⁵³Cr in the f7/2–p3/2 shell model with pairing and quadrupole forces, spin 5/2

⁵³Cr is modelled as four protons and nine neutrons outside an inert ⁴⁰Ca core, in the finite basis of the orbits 0f7/2 and 1p3/2 at ε = 0 and 2.1 MeV. They interact only through isovector pairing of time-reversed states, with G = 0.4 MeV (so that a J = 0 pair in one orbit gains (j + ½)G), and the force −0.06 MeV·(r₁r₂/b²)² P₂(cos θ₁₂) between distinct nucleons, for oscillator orbitals of length b. Bound E, the lowest of the 975 levels with spin I = 5/2.

Bounds are rounded outwards (lower ones down, upper ones up). Gaps come from the printed numbers, and each set of other percentages is rounded to sum to 100%, counting any unlisted rest.

Diagonal elements of the interaction V, in MeV:
f7/2–f7/2, J = 0…7: −1.89, −0.23, −0.14, −0.01, 0.10, 0.15, 0.10, −0.14
f7/2–p3/2, J = 2…5: −0.17, 0.03, 0.24, −0.30 (T = 0) and −0.18, 0.09, 0.06, 0.14 (T = 1)
p3/2–p3/2, J = 0…3: −1.04, −0.05, 0.15, −0.05
Between J = 0 pairs in f7/2, p3/2, V ≈ [−1.89, −1.44; −1.44, −1.04].

Average over all determinants of protons (f7/2)⁴, neutrons (f7/2)⁸ (p3/2)¹. Pair counts times means of the unrounded V, isospin 0 then 1, are 18·(−0.032) + 48·(−0.016) for f7/2–f7/2 and 2·(−0.054) + 10·0.054 for f7/2–p3/2. With Σε = 2.1, this centroid, taken without regard to spin, is 1.19.

H is the sum over 78 pairs of V + (ε₁ + ε₂)/12, whose lowest eigenvalues, with their (J, T), are at least −2.848 (0, 1), −0.346 (1, 0), −0.281 (2, 1) and −0.270 (5, 0). So E ≥ 78·(−2.848) ≥ −222.15. By Sasaki's bound one pair state holds at most (13 − 1)/2 = 6 pairs, so filling the multiplets gives E ≥ 18·(−2.848) + 18·(−0.346) + 42·(−0.281) ≥ −69.30.

Minimizing ⟨H⟩ over two-body density matrices that obey necessary conditions gives a lower bound. Coupled to good angular momentum, the matrix has 30 entries, with ⟨I²⟩ = 35/4 (which fixes the spin only on average) and ⟨T²⟩ ≥ 35/4. D, Q and G require ⟨O†O⟩ ≥ 0 for O = aa, a†a† and a†a, and T1 and T2 require ⟨O†O + OO†⟩ ≥ 0 for a†a†a† and a†a†a, in blocks labelled by the rank and isospin of O. Where a row's optimum clearly violates a block not yet imposed, one is named. The last row gives up isospin averaging, to fix exactly Z = 4 valence protons.
conditions | blocks, largest size | E ≥ | gap | violated eigenvalue | time
D | 12, 3 | −117.68 | 6223% | G(1, 0): −6.8 | 20 ms
DQ | 24, 3 | −82.39 | 4346% | G(1, 0): −4.5 | 30 ms
DG | 28, 4 | −8.48 | 414% | Q(3, 0): −0.17 | 40 ms
DQG | 40, 4 | −7.94 | 386% | T2(5/2, 1/2): −0.28 | 40 ms
+T1 | 58, 12 | −6.24 | 295% | T2(1/2, 1/2): −0.079 | 90 ms
+T2 | 79, 34 | −4.89 | 223% | – | 0.3 s
+sharp Z | 86, 68 | −3.75 | 163% | – | 2 s
From above, diagonalization (8,062 states, 2 s) gives −0.69. So −3.75 ≤ E ≤ −0.69 MeV, with the lower bound from the +sharp Z row, whose own certificate isn't printed. Gaps to that upper bound are shares of 1.88 MeV, the trial state's gain below the centroid.

In the trial state, the DQG certificate's squares make up its gap of 7.25 MeV (G 93%, Q 7%). Of its 16 G blocks, these matter most. Listed, from unrounded values, are the lowest eigenvalue at the DQ optimum, the MeV lost if the block is dropped, its squares' value in the trial state, and the main transitions in its leading square.
block | eigenvalue | loss | value | transitions
(3, 0) | −4.50 | 3.5 | 1.50 | 47% p3/2→f7/2, 30% p3/2→p3/2, 12% f7/2→f7/2
(5, 0) | −2.32 | 2.5 | 1.72 | 60% p3/2→f7/2, 22% f7/2→p3/2, 18% f7/2→f7/2
(4, 0) | −2.32 | 2.3 | 0.52 | 76% p3/2→f7/2, 23% f7/2→f7/2
(2, 0) | −2.32 | 1.4 | 0.38 | 71% p3/2→f7/2, 16% f7/2→p3/2, 12% f7/2→f7/2
(7, 0) | −1.12 | 0.75 | 0.62 | 100% f7/2→f7/2
(2, 1) | −0.46 | 0.49 | 1.47 | 59% p3/2→f7/2, 16% p3/2→p3/2, 15% f7/2→f7/2
(1, 0) | −4.50 | 0.34 | 0.24 | 100% p3/2→p3/2
(1, 1) | −1.27 | 0.019 | 0.14 | 59% f7/2→f7/2, 41% p3/2→p3/2

The orbits' occupations (uncertified), and the number of pairs in the fullest J = 0 isotriplet:
optimum | f7/2 | p3/2 | pairs
DQ | 9.00 | 4.00 | 32.60
DQG | 9.72 | 3.28 | 3.66
+T1 | 10.86 | 2.14 | 3.43
+T2 | 11.36 | 1.64 | 3.02
diagonalization | 11.38 | 1.62 | 2.16

The lowest level of each of these spins, with the same H, has these two lower bounds and upper bound:
I | DQG | +T2, proton number fixed exactly | E ≤
1/2 | −8.04 | −3.98 | −0.71
3/2 | −8.00 | −3.89 | −2.71
5/2 | −7.94 | −3.75 | −0.69
7/2 | −7.85 | −3.53 | −1.34
9/2 | −7.73 | −3.24 | −0.34
11/2 | −7.58 | −2.85 | −0.33
13/2 | −7.39 | −2.34 | −0.27
These figures can't order I = 1/2, 5/2, 7/2, 9/2 or 11/2 against I = 3/2. Above the I = 3/2 level, I = 13/2 lies at 0.37 to 3.62 MeV. A mixture of the I = 3/2 and 13/2 trial states has the same ⟨I²⟩ as I = 5/2 and an energy of at most −2.43, so no further positivity condition could lift that spin's bound above that energy.